Model of an ion on its first red and second blue sidebands with a Stark term and a Kerr term: lowest level of a sector

A doublet (σz = ±1, σ₊ = σ₋† = |↑⟩⟨↓|) couples to an untruncated oscillator a. In units of a's quantum,
H = a†a + 2.5σz + 0.25σz a†a + 0.2a†²a² + 1.5(aσ₊ + a†σ₋) + 0.3(a†²σ₊ + a²σ₋).
Enclose the lowest energy E among the states that H connects to |0,↓⟩ (no quanta).

Bounds are rounded outwards (lower ones down, upper ones up). Gaps, misses and percentage errors come from the printed numbers.

aσ₊ annihilates |0,↓⟩, and a†²σ₊ and a†σ₋ alternately generate |0,↓⟩, |2,↑⟩, |3,↓⟩, |5,↑⟩, |6,↓⟩, …. In this chain d(n) = ⟨n|H|n⟩ and β(n) = ⟨n−1|H|n⟩², counting sites from 0.
|3j,↓⟩: d(2j) = 3j − 2.5 − 0.25(3j) + 0.2(3j)(3j−1) = 1.8j² + 1.65j − 2.5, β(2j) = 2.25(3j).
|3j+2,↑⟩: d(2j+1) = (3j+2) + 2.5 + 0.25(3j+2) + 0.2(3j+2)(3j+1) = 1.8j² + 5.55j + 5.4, β(2j+1) = 0.09(3j+2)(3j+1).
Thus d = −2.5, 5.4, 0.95, 12.75, 8, 23.7, 18.65, 38.25, … and β = 0, 0.18, 6.75, 1.8, 13.5, 5.04, 20.25, 9.9, ….

For any weight q > 0, a link can lower the energy by at most qψ(n)² + (β/q)ψ(n−1)², by a completed square. So H ≥ diag R, with R(n) = d(n) − q(n) − β(n+1)/q(n+1) and q(0) = 0. The weights q(2j) = 3j and q(2j+1) = 2.5(3j+2) give
R(2j) = 1.8j² + 1.65j − 2.5 − 3j − 0.036(3j+1) = 1.8j² − 1.458j − 2.536,
R(2j+1) = 1.8j² + 5.55j + 5.4 − 2.5(3j+2) − 2.25 = 1.8j² − 1.95j − 1.85.
So R = −2.536, −1.85, −2.194, −2, 1.748, … and E ≥ R(0) = −2.536.

Now keep sites 0 to 3 exact. For the tail, q(2j) = 3j and q(2j+1) = 3j+2 give
R(2j) = 1.8j² + 1.65j − 2.5 − 3j − 0.09(3j+1) = 1.8j² − 1.62j − 2.59,
R(2j+1) = 1.8j² + 5.55j + 5.4 − (3j+2) − 2.25 = 1.8j² + 2.55j + 1.15.
Beyond site 3, R(n) ≥ R(4) = 1.37 ≥ x = −2.5306, so there the pivots of H − x, eliminated inwards by p(n) = d(n) − x − β(n+1)/p(n+1), are at least q(n). From q(4) = 6, rounding down:
p(3): 15.2806 − 13.5/6 → 13.0306
p(2): 3.4806 − 1.8/13.0306 → 3.3424
p(1): 7.9306 − 6.75/3.3424 → 5.911
p(0): 0.0306 − 0.18/5.911 → 0.0001
All are positive, so E ≥ −2.5306. The state ψ = (200, −14, 11, −1) has Σψ² = 40318 and Σdψ² = −100000 + 1058.4 + 114.95 + 12.75 = −98813.9, and the links subtract 2(2800√0.18 + 154√6.75 + 11√1.8) ≥ 3205.6, so ⟨H⟩ ≤ (−98813.9 − 3205.6)/40318 ≤ −2.5303.

The coupling lowers the level by S = d(0) − E ≈ 0.0304. Each row is a separate certificate, whose pivots keep more digits than the worked ones.
last site kept | lower (pivots) | upper (chain cut there) | gap/S | time
1 | −2.5317 | −2.5227 | 0.30 | 3 ms
2 | −2.5313 | −2.5300 | 0.043 | 3 ms
3 | −2.530453 | −2.530389 | 0.0021 | 3 ms
4 | −2.5304252 | −2.5304228 | 7.9e-5 | 4 ms
5 | −2.530423606 | −2.530423540 | 2.2e-6 | 5 ms

The bound −2.536 misses by 18% of S, of which 82% is ⟨R⟩ − R(0) and 18% the dropped squares. Uncertified, ⟨a†a⟩ ≈ 0.0196 and ⟨σz⟩ ≈ −0.990.

Second-order perturbation theory about site 0 gives −2.5 − 0.18/7.9 ≈ −2.52278, which is too high by 25% of S. Fourth order adds (0.18/7.9²)(0.18/7.9 − 6.75/3.45) ≈ −0.00558, and the sum, −2.52836, is too high by 6.8% of S.

With the couplings scaled by λ, new round weights, and the miss and S taken from each row's upper bound:
λ | bound from the least R | E | its miss/S
0.25 | −2.501875 | [−2.501447, −2.501446] | 30%
0.5 | −2.50900 | [−2.50608, −2.50607] | 48%
1.5 | −2.7025 | [−2.6213, −2.6212] | 67%
2 | −4.100 | [−3.240, −3.239] | 117%
3 | −8.34 | [−6.26, −6.25] | 56%